Slowest relaxation of a stirred mixture of 4 species

N particles react by
A + B ⇌ A + C, k = 3 forward, 1 back
A + D ⇌ 2B, k = 3 forward, 18 back
A + D ⇌ B + C, k = 1 forward, 2 back
2B ⇌ B + C, k = 3 forward, 1 back
2B ⇌ 2C, k = 18 forward, 2 back
B + D ⇌ C + D, k = 9 forward, 3 back
at rates k·nn′/N, or k·n(n − 1)/N for like reactants. Bound the master equation's least nonzero decay rate Δ, over all compositions, as N → ∞.

All bounds are rounded outwards (lower ones down, upper ones up). The percentage width comes from the printed bounds.

Write dp/dt = −Hp/N. Detailed balance holds at A:B:C:D = 3:1:3:2, so H is similar to a sum of positive terms hᵢⱼ, one for each pair of particles. It conserves n(B) + n(C) + 2n(D). Two particles: H = [[3,−1], [−3,1]] on AB,AC; H = [[4,−36,−2,0], [−3,78,−1,−4], [−1,−6,3,0], [0,−36,0,4]] on AD,BB,BC,CC; H = [[9,−3], [−9,3]] on BD,CD; and H = 0 on any other pair. So a pair term has norm at most 81.325.

Upper bounds. The fractions obey a′ = −4ad + 18b² + 2bc, b′ = −3ab + ac + 7ad − 75b² − bc − 9bd + 4c² + 3cd, c′ = 3ab − ac + ad + 39b² − 3bc + 9bd − 4c² − 3cd, d′ = −4ad + 18b² + 2bc. Near an equilibrium, linear observables are eigenfunctions up to an error of order 1/√N, so each nonzero eigenvalue x of the linearized dynamics is at least Δ. Among the species present, its matrix is minus the Jacobian. For absent species it is instead minus the rate matrix of one such particle in that background, which counts as lost when a reaction leaves two of them. A search for equilibria with low x gave these examples. By composition A:B:C:D,
1:0:0:0 has [[0,0,0,0], [0,3,−1,0], [0,−3,1,0], [0,0,0,4]], x²(x − 4)² = 0, so Δ ≤ 4.
0:0:0:1 has [[4,0,0,0], [0,9,−3,0], [0,−9,3,0], [0,0,0,0]], x²(x − 4)(x − 12) = 0, so Δ ≤ 4.
54:3:9:1 has [[4,−126,−6,216], [−7,630,−126,−378], [−1,−378,138,−54], [4,−126,−6,216]]/67, x²(4489x² − 66196x + 159432) = 0, so Δ ≤ 3.032.
3:1:3:2 has [[8,−42,−2,12], [−14,180,−32,−21], [−2,−96,36,−3], [8,−42,−2,12]]/9, x²(81x² − 2124x + 6248) = 0, so Δ ≤ 3.377.
3:2:6:8 has [[32,−84,−4,12], [−56,387,−73,−21], [−8,−219,81,−3], [32,−84,−4,12]]/19, x²(361x² − 9728x + 29440) = 0, so Δ ≤ 3.475.

Lower bounds. H² sums products of pair terms that coincide (≥ 0), share one particle (T) or are disjoint (R ≥ 0). If T + tR ≥ κH for n particles and some fixed t, averaging over the n-subsets of N particles gives T + tR(n − 3)/(N − 3) ≥ κH(N − 2)/(n − 2). For large N the left side is at most H², so Δ ≥ κ/(n − 2). For n = 3, κ is the least generalized eigenvalue away from the zero mode. On the classes of connected states on which H acts:
AAB,AAC: H = [[6,−2], [−6,2]], T = [[24,−8], [−24,8]], κ = 4
AAD,ABB,ABC,ACC: H = [[8,−36,−2,0], [−6,84,−2,−4], [−2,−12,7,−2], [0,−36,−3,6]], T = [[32,−348,20,4], [−58,1074,−79,−28], [20,−474,50,6], [6,−252,9,18]], 11κ³ − 221κ² + 825κ − 838 = 0, κ = 1.838
ABD,ACD,BBB,BBC,BCC,CCC: H = [[16,−4,−108,−4,0,0], [−12,8,0,−36,−4,0], [−3,0,234,−2,−4,0], [−1,−3,−18,84,−2,−12], [0,−1,−108,−6,10,0], [0,0,0,−36,0,12]], T = [[386,−44,−18108,−84,312,48], [−132,58,2376,−300,−44,0], [−503,22,36522,−450,−644,24], [−21,−25,−4050,1272,22,−168], [234,−11,−17388,66,354,0], [36,0,648,−504,0,96]], κ = 3.350
ADD,BBD,BCD,CCD: H = [[8,−36,−2,0], [−6,96,−4,−4], [−2,−24,15,−6], [0,−36,−9,10]], T = [[32,−756,76,12], [−126,3114,−285,−72], [76,−1710,218,−6], [18,−648,−9,66]], 91κ³ − 3847κ² + 19467κ − 1746 = 0, κ = 0.09134
BDD,CDD: H = [[18,−6], [−18,6]], T = [[216,−72], [−216,72]], κ = 12
So Δ ≥ 0.0913.
For n = 4, t = 1, κ is the least generalized eigenvalue away from the zero mode. On the classes of connected states on which H acts:
AAAB,AAAC: H = [[9,−3], [−9,3]], T + R = [[72,−24], [−72,24]], κ = 8
AAAD,AABB,AABC,AACC: H = [[12,−36,−2,0], [−9,90,−3,−4], [−3,−18,11,−4], [0,−36,−6,8]], T + R = [[96,−696,40,8], [−174,2232,−178,−52], [60,−1068,156,−12], [18,−468,−18,56]], 15κ³ − 597κ² + 5315κ − 13412 = 0, κ = 4.7936
AABD,AACD,ABBB,ABBC,ABCC,ACCC: H = [[23,−5,−108,−4,0,0], [−15,13,0,−36,−4,0], [−6,0,243,−3,−4,0], [−2,−6,−27,91,−4,−12], [0,−2,−108,−12,15,−3], [0,0,0,−36,−3,15]], T + R = [[876,−112,−19800,4,324,48], [−336,172,3024,−696,−12,12], [−1100,56,41148,−776,−692,48], [2,−116,−6984,2662,−122,−276], [486,−6,−18684,−366,508,−6], [72,6,1296,−828,−6,174]], κ = 6.3811
the 9 states connected to AADD: κ = 5.0867
ABDD,ACDD,BBBD,BBCD,BCCD,CCCD: H = [[29,−7,−108,−4,0,0], [−21,15,0,−36,−4,0], [−6,0,261,−5,−4,0], [−2,−6,−45,105,−8,−12], [0,−2,−108,−24,25,−9], [0,0,0,−36,−9,21]], T + R = [[1164,−208,−22320,212,348,48], [−624,268,4320,−1200,84,36], [−1240,80,50076,−1524,−776,96], [106,−200,−13716,5470,−530,−456], [522,42,−20952,−1590,964,−90], [72,18,2592,−1368,−90,366]], κ = 5.7856
ADDD,BBDD,BCDD,CCDD: H = [[12,−36,−2,0], [−9,114,−7,−4], [−3,−42,27,−12], [0,−36,−18,16]], T + R = [[96,−1512,152,24], [−378,6984,−750,−108], [228,−4500,940,−228], [54,−972,−342,312]], 52κ³ − 4565κ² + 74907κ − 101988 = 0, κ = 1.4955
BDDD,CDDD: H = [[27,−9], [−27,9]], T + R = [[648,−216], [−648,216]], κ = 24
So Δ ≥ 0.747.

Lower bounds on Δ as n grows. Knabe's version uses only the n-particle gap ε and the pair term's norm, and the other columns are κ/(n − 2):
n | largest matrix | gap ε of H ≥ | Knabe (ε − 81.325)/(n − 2) | t = 0 | t = 1 | t = 100 | seconds
3 | 6 | 6.989 | none | 0.0913 | 0.0913 | 0.0913 | 0.05
4 | 9 | 9.909 | none | 0.513 | 0.747 | 1.42 | 0.06
5 | 12 | 12.78 | none | 0.788 | 1.09 | 1.76 | 0.08
7 | 20 | 18.62 | none | 1.19 | 1.57 | 2.21 | 0.1
10 | 36 | 27.64 | none | 1.62 | 2.04 | 2.62 | 0.2
15 | 72 | 42.82 | none | 2.08 | 2.50 | 2.87 | 0.4
25 | 182 | 73.11 | none | 2.60 | 2.92 | 2.962 | 2

So 2.962 ≤ Δ ≤ 3.032, a width of 2.3% of the upper bound. A worst state (uncertified) at n = 25, t = 100 has mean composition 87:2:8:3%, against 80.6:4.5:13.4:1.5% for the best equilibrium above.